Mean-field theory and entanglement in the XY model on a triangle with a tail

Each site has a spin ½ with Pauli matrices X, Y, Z, and a string is a product of these. Is the lowest energy of a product of single-site states also a lower bound on the lowest eigenvalue E₀?
  (a) H = −X₁X₂ + X₁X₃ + X₂X₃ − X₃X₄ + Y₁Y₂ − Y₁Y₃ − Y₂Y₃ − Y₃Y₄
  (b) H = −4X₁X₂ − 2X₁X₃ − 2X₂X₃ − 2X₃X₄ − Y₁Y₂ − Y₁Y₃ − Y₂Y₃ − 2Y₃Y₄
  (c) H = 2X₁X₂ − X₁X₃ + 2X₂X₃ − X₃X₄ + Y₁Y₂ + 2Y₁Y₃ + Y₂Y₃ + 2Y₃Y₄

Bounds are rounded outwards (lower ones down, upper ones up). Percentages come from the rounded numbers as printed.

(a) Such a product, with Bloch vectors (xᵢ, yᵢ, zᵢ), has the energy E = −x₁x₂ + x₁x₃ + x₂x₃ − x₃x₄ + y₁y₂ − y₁y₃ − y₂y₃ − y₃y₄. Each vector has length at most 1, so with one Lagrange multiplier for each site,
  L = 2(x₁² + y₁²) + 2(x₂² + y₂²) + 3(x₃² + y₃²) + (x₄² + y₄²) ≤ 8,
and completing the squares gives
  2E + L = (−x₃ + x₄)² + (−y₃ + y₄)² + (1/2)(2x₁ − x₂ + x₃)² + (3/2)(x₂ + x₃)² + (1/2)(2y₁ + y₂ − y₃)² + (1/6)(3y₂ − y₃)² + (4/3)y₃².
So every product of single-site states, and every mixture of them, has E ≥ −4.

Now allow entanglement, and start from the state with X₁X₂ = X₃X₄ = Y₃Y₄ = 1, Y₁Y₂ = −1. With c = cos θ and s = sin θ, U = exp(iθG/2) has U†PU = cP + i·sPG if P anticommutes with G. Apply U for
  G = Y₁Z₂X₃, c₁ = 21/29, s₁ = 20/29
Only products of the fixed strings have nonzero means in the starting state, so ⟨X₁X₂⟩ = ⟨X₃X₄⟩ = 1, ⟨X₁X₃⟩ = ⟨X₂X₃⟩ = −s₁ = −20/29, ⟨Y₁Y₂⟩ = −c₁ = −21/29, ⟨Y₁Y₃⟩ = ⟨Y₂Y₃⟩ = 0, ⟨Y₃Y₄⟩ = c₁ = 21/29. This gives ⟨H⟩ = −1 − 20/29 − 20/29 − 1 − 21/29 − 21/29 = −140/29 ≤ −4.8275. That is 21% deeper than the bound on products. So mean-field theory gives no lower bound, and every ground state is entangled.

On any set of mutually anticommuting strings P, Σ⟨P⟩² ≤ 1, because the operator Σ⟨P⟩P has the mean Σ⟨P⟩² and squares to that same number. These inequalities can be added with weights. The weighted sets
  1 × {X₂X₃, Y₁Y₂}
  1 × {X₁X₂, Y₁Y₃}
  1 × {X₃X₄, Y₂Y₃}
  1 × {X₁X₃, Y₃Y₄}
add up to ⟨X₁X₂⟩² + ⟨X₁X₃⟩² + ⟨X₂X₃⟩² + ⟨X₃X₄⟩² + ⟨Y₁Y₂⟩² + ⟨Y₁Y₃⟩² + ⟨Y₂Y₃⟩² + ⟨Y₃Y₄⟩² ≤ 4. By Cauchy–Schwarz, with each squared coupling divided by its coefficient in that sum,
  ⟨H⟩² ≤ 4·(1 + 1 + 1 + 1 + 1 + 1 + 1 + 1) = 32,
so all states have ⟨H⟩ ≥ −4√2 ≥ −5.6569.

Hence −5.6569 ≤ E₀ ≤ −4.8275, a gap of 17% of the trial energy's depth below the spectrum's mean (at 0). Numerically (uncertified) E₀ ≈ −4.8990, so the lower bound has 91% of the slack.

(b) Here E = −4x₁x₂ − 2x₁x₃ − 2x₂x₃ − 2x₃x₄ − y₁y₂ − y₁y₃ − y₂y₃ − 2y₃y₄. With
  L = 6(x₁² + y₁²) + 6(x₂² + y₂²) + 6(x₃² + y₃²) + 2(x₄² + y₄²) ≤ 20,
we have
  2E + L = 2(−x₃ + x₄)² + 2(−y₃ + y₄)² + (−x₁ − x₂ + 2x₃)² + 5(x₁ − x₂)² + (1/4)(−y₁ − y₂ + 4y₃)² + (1/92)(23y₁ − 5y₂)² + (126/23)y₂².
So every product of single-site states has E ≥ −10.

Now allow entanglement, and start from the state with X₁X₂ = Y₁Y₂ = X₃X₄ = Y₃Y₄ = 1. Apply U in turn for
  G = X₁Z₃Y₄, c₁ = 3/5, s₁ = 4/5
  G = Y₂Z₃X₄, c₂ = 40/41, s₂ = −9/41
Then ⟨X₁X₂⟩ = ⟨X₃X₄⟩ = c₂ = 40/41, ⟨X₁X₃⟩ = s₁c₂ = 32/41, ⟨X₂X₃⟩ = s₁ = 4/5, ⟨Y₁Y₂⟩ = ⟨Y₃Y₄⟩ = c₁ = 3/5, ⟨Y₁Y₃⟩ = −c₁s₂ = 27/205, ⟨Y₂Y₃⟩ = −s₂ = 9/41. This gives ⟨H⟩ = −4·(40/41) − 2·(32/41) − 2·(4/5) − 2·(40/41) − 3/5 − 27/205 − 9/41 − 2·(3/5) = −2289/205 ≤ −11.1658. That is 12% deeper than the bound on products, so the ground state is entangled.

The weighted sets
  4 × {X₂X₃, Y₁Y₂}
  8 × {X₁X₂, Y₁Y₃}
  2 × {X₁X₂, Y₂Y₃}
  5 × {X₃X₄, Y₂Y₃}
  6 × {X₁X₃, Y₃Y₄}
  2 × {X₂X₃, Y₃Y₄}
add up to 10⟨X₁X₂⟩² + 6⟨X₁X₃⟩² + 6⟨X₂X₃⟩² + 5⟨X₃X₄⟩² + 4⟨Y₁Y₂⟩² + 8⟨Y₁Y₃⟩² + 7⟨Y₂Y₃⟩² + 8⟨Y₃Y₄⟩² ≤ 27. By Cauchy–Schwarz,
  ⟨H⟩² ≤ 27·(16/10 + 4/6 + 4/6 + 4/5 + 1/4 + 1/8 + 1/7 + 4/8) = 35919/280,
so all states have ⟨H⟩ ≥ −11.3262.

Hence −11.3262 ≤ E₀ ≤ −11.1658, a gap of 1.4% of the trial energy's depth below the spectrum's mean (at 0). Numerically E₀ ≈ −11.2262, so the lower bound has 62% of the slack.

(c) Here E = 2x₁x₂ − x₁x₃ + 2x₂x₃ − x₃x₄ + y₁y₂ + 2y₁y₃ + y₂y₃ + 2y₃y₄. With
  L = (7/2)(x₁² + y₁²) + 4(x₂² + y₂²) + (9/2)(x₃² + y₃²) + (3/2)(x₄² + y₄²) ≤ 27/2,
we have
  2E + L = (1/6)(−2x₃ + 3x₄)² + (1/6)(4y₃ + 3y₄)² + (x₁ + 2x₂ + x₃)² + (1/10)(5x₁ − 4x₃)² + (37/30)x₃² + (1/4)(y₁ + 4y₂ + y₃)² + (1/52)(13y₁ + 7y₃)² + (25/39)y₃².
So every product of single-site states has E ≥ −27/4 = −6.75.

Now allow entanglement, and start from the state with X₁X₂ = Y₁Y₂ = Y₃Y₄ = −1, X₃X₄ = 1. Apply U in turn for
  G = Y₁Z₂X₃, c₁ = 21/29, s₁ = 20/29
  G = Y₁Z₃X₄, c₂ = 24/25, s₂ = 7/25
Then ⟨X₁X₂⟩ = −c₂ = −24/25, ⟨X₁X₃⟩ = s₁ = 20/29, ⟨X₂X₃⟩ = −s₁c₂ = −96/145, ⟨X₃X₄⟩ = c₂ = 24/25, ⟨Y₁Y₂⟩ = ⟨Y₃Y₄⟩ = −c₁ = −21/29, ⟨Y₁Y₃⟩ = −s₂ = −7/25, ⟨Y₂Y₃⟩ = c₁s₂ = 147/725. This gives ⟨H⟩ = 2·(−24/25) − 20/29 + 2·(−96/145) − 24/25 − 21/29 + 2·(−7/25) + 147/725 + 2·(−21/29) = −5382/725 ≤ −7.4234. That is 10% deeper than the bound on products, so the ground state is entangled.

The weighted sets
  1 × {X₂X₃, Y₁Y₂}
  2 × {X₁X₂, Y₁Y₃}
  1 × {X₃X₄, Y₂Y₃}
  1 × {X₁X₃, Y₃Y₄}
  1 × {X₂X₃, Y₃Y₄}
add up to 2⟨X₁X₂⟩² + ⟨X₁X₃⟩² + 2⟨X₂X₃⟩² + ⟨X₃X₄⟩² + ⟨Y₁Y₂⟩² + 2⟨Y₁Y₃⟩² + ⟨Y₂Y₃⟩² + 2⟨Y₃Y₄⟩² ≤ 6. By Cauchy–Schwarz,
  ⟨H⟩² ≤ 6·(4/2 + 1 + 4/2 + 1 + 1 + 4/2 + 1 + 4/2) = 72,
so all states have ⟨H⟩ ≥ −6√2 ≥ −8.4853.

Hence −8.4853 ≤ E₀ ≤ −7.4234, a gap of 14% of the trial energy's depth below the spectrum's mean (at 0). Numerically E₀ ≈ −7.4397, so the lower bound has 98% of the slack.